The saturation field of the spin-½ Heisenberg ladder with second-neighbour leg bonds

Each cell n ∈ ℤ has spins aₙ and bₙ of length ½ (ħ = 1), and

H = H₀ − h Sᶻ_total, with H₀ = Σₙ [−aₙ·aₙ₊₁ − bₙ·bₙ₊₁ + 0.25 aₙ·bₙ + 2 (aₙ·aₙ₊₂ + bₙ·bₙ₊₂)].

Bracket h_sat, the least h at which the polarized state is a ground state.

Bounds and percentage ranges are rounded outwards (lower ends down, upper ends up), sometimes with a tiny safety margin. Excesses come from the printed numbers.

The polarized state has ⟨H₀⟩ = −2 × 1/4 + 0.25 × 1/4 + 2 × 2 × 1/4 = 0.5625 per cell. A magnon (one spin lowered by a step) of momentum k costs an eigenvalue of h + T, where the Hermitian matrix T has

T_aa = −1.125 − cos k + 2 cos 2k, T_bb = −1.125 − cos k + 2 cos 2k, T_ab = 0.125.

With u = cos k, det(h + T) = (h + 4u² − u − 3)(h + 4u² − u − 3.25). This is h(h − 0.25) at k = 0 and (h + 2)(h + 1.75) at k = π. Over all k, the largest root in h occurs at cos k = 1/8. Below it a magnon lowers the energy, so h_sat ≥ h₁ = 3.3125, where det(h + T) = 16(u − 0.125)²(u² − 0.25u + 5/64).

For each spin let ν = ½ − Sᶻ and β = S⁺. Then, summing the quadratic form over sites, H = const + β†(h + T)β + V, with

V = Σₙ [−ν(aₙ)ν(aₙ₊₁) − ν(bₙ)ν(bₙ₊₁) + 0.25 ν(aₙ)ν(bₙ) + 2 [ν(aₙ)ν(aₙ₊₂) + ν(bₙ)ν(bₙ₊₂)]].

Magnons attract through ν(aₙ)ν(aₙ₊₁) and ν(bₙ)ν(bₙ₊₁), so h₁ might not suffice.

N magnons that change H₀ by E prove h_sat ≥ −E/N. On Bloch sums of the magnon pairs a₁a₂, a₁a₄, b₁b₂ and b₁b₄ with momentum π, H₀ changes by [[−5.25, 2, 0, 0], [2, −2.25, 0, 0], [0, 0, −5.25, 2], [0, 0, 2, −2.25]], with lowest level at most −6.2499, so h_sat ≥ 3.1249, not yet above h₁. Each row below limits the span from the first magnon to the last, in sites ordered a₁, b₁, a₂, …, which cramps the larger N.

N | greatest span | states | momentum | mean span | h_sat ≥ | above h₁?
2 | 48 | 96 | π | 6.2 | 3.3478 | yes
3 | 24 | 552 | 0.56π | 10.8 | 3.2689 | no
4 | 16 | 1120 | 0 | 8.3 | 3.1929 | no
5 | 12 | 990 | 0.43π | 9.3 | 2.7872 | no
6 | 12 | 1584 | π | 10.3 | 2.5761 | no

The two magnons favour a₁a₂ (22%), b₁b₂ (22%) and a₁a₄ (10%), with the rest spread over other configurations.

From above, H is the sum of the translates of

K = −(1/2) (a₁·a₂ + a₂·a₃ + b₁·b₂ + b₂·b₃) + (1/12) (a₁·b₁ + a₂·b₂ + a₃·b₃) + 2 (a₁·a₃ + b₁·b₃) − h[(1/3) (aᶻ₁ + aᶻ₂ + aᶻ₃ + bᶻ₁ + bᶻ₂ + bᶻ₃)],

whose polarized state lies below all its states with 1, 2, 3 and 4 magnons beyond h ≈ 5.50000, 5.315, 3.626 and 2.657 respectively (no larger number needs more than the highest of these), so h_sat ≤ 5.50001. Longer runs of sites, and added terms that cancel between translates, give these upper bounds:

best cluster tried of each length | equal shares | best terms added | excess over 3.3478 | time
a₁…b₃ | 5.50001 | 3.655 | 9.2% | 0.09 s
a₁…a₄ | 5.385 | 3.655 | 9.2% | 0.1 s
b₁…a₅ | 3.674 | 3.655 | 9.2% | 0.2 s
a₁…a₅ | 4.140 | 3.639 | 8.7% | 1 s

So 3.3478 ≤ h_sat ≤ 3.639, which exceeds h₁ by 1.0 to 9.9%. The lower bound comes from the row with N = 2 and greatest span 48, and the upper from the row a₁…a₅, by separate certificates that are not printed.

With coupling g on aₙ·aₙ₊₂ + bₙ·bₙ₊₂, and 2, 3 and 4 magnons kept within spans of only 32, 16 and 10 sites, which can understate or hide their binding:

g | h₁ | reached at | from 2 to 4 magnons | best upper bound on b₁…a₅
0.5 | 0.5 | cos k = 1/2 | 0.5011 (N = 2) | 0.6546
1 | 1.375 | cos k = 1/4 | 1.4177 (N = 2) | 1.6546
3 | 127/24 ≈ 5.2917 | cos k = 1/12 | 5.3085 (N = 2) | 5.6546
4 | 7.28125 | cos k = 1/16 | no clear gain | 7.6546
6 | 541/48 ≈ 11.2708 | cos k = 1/24 | no clear gain | 11.6546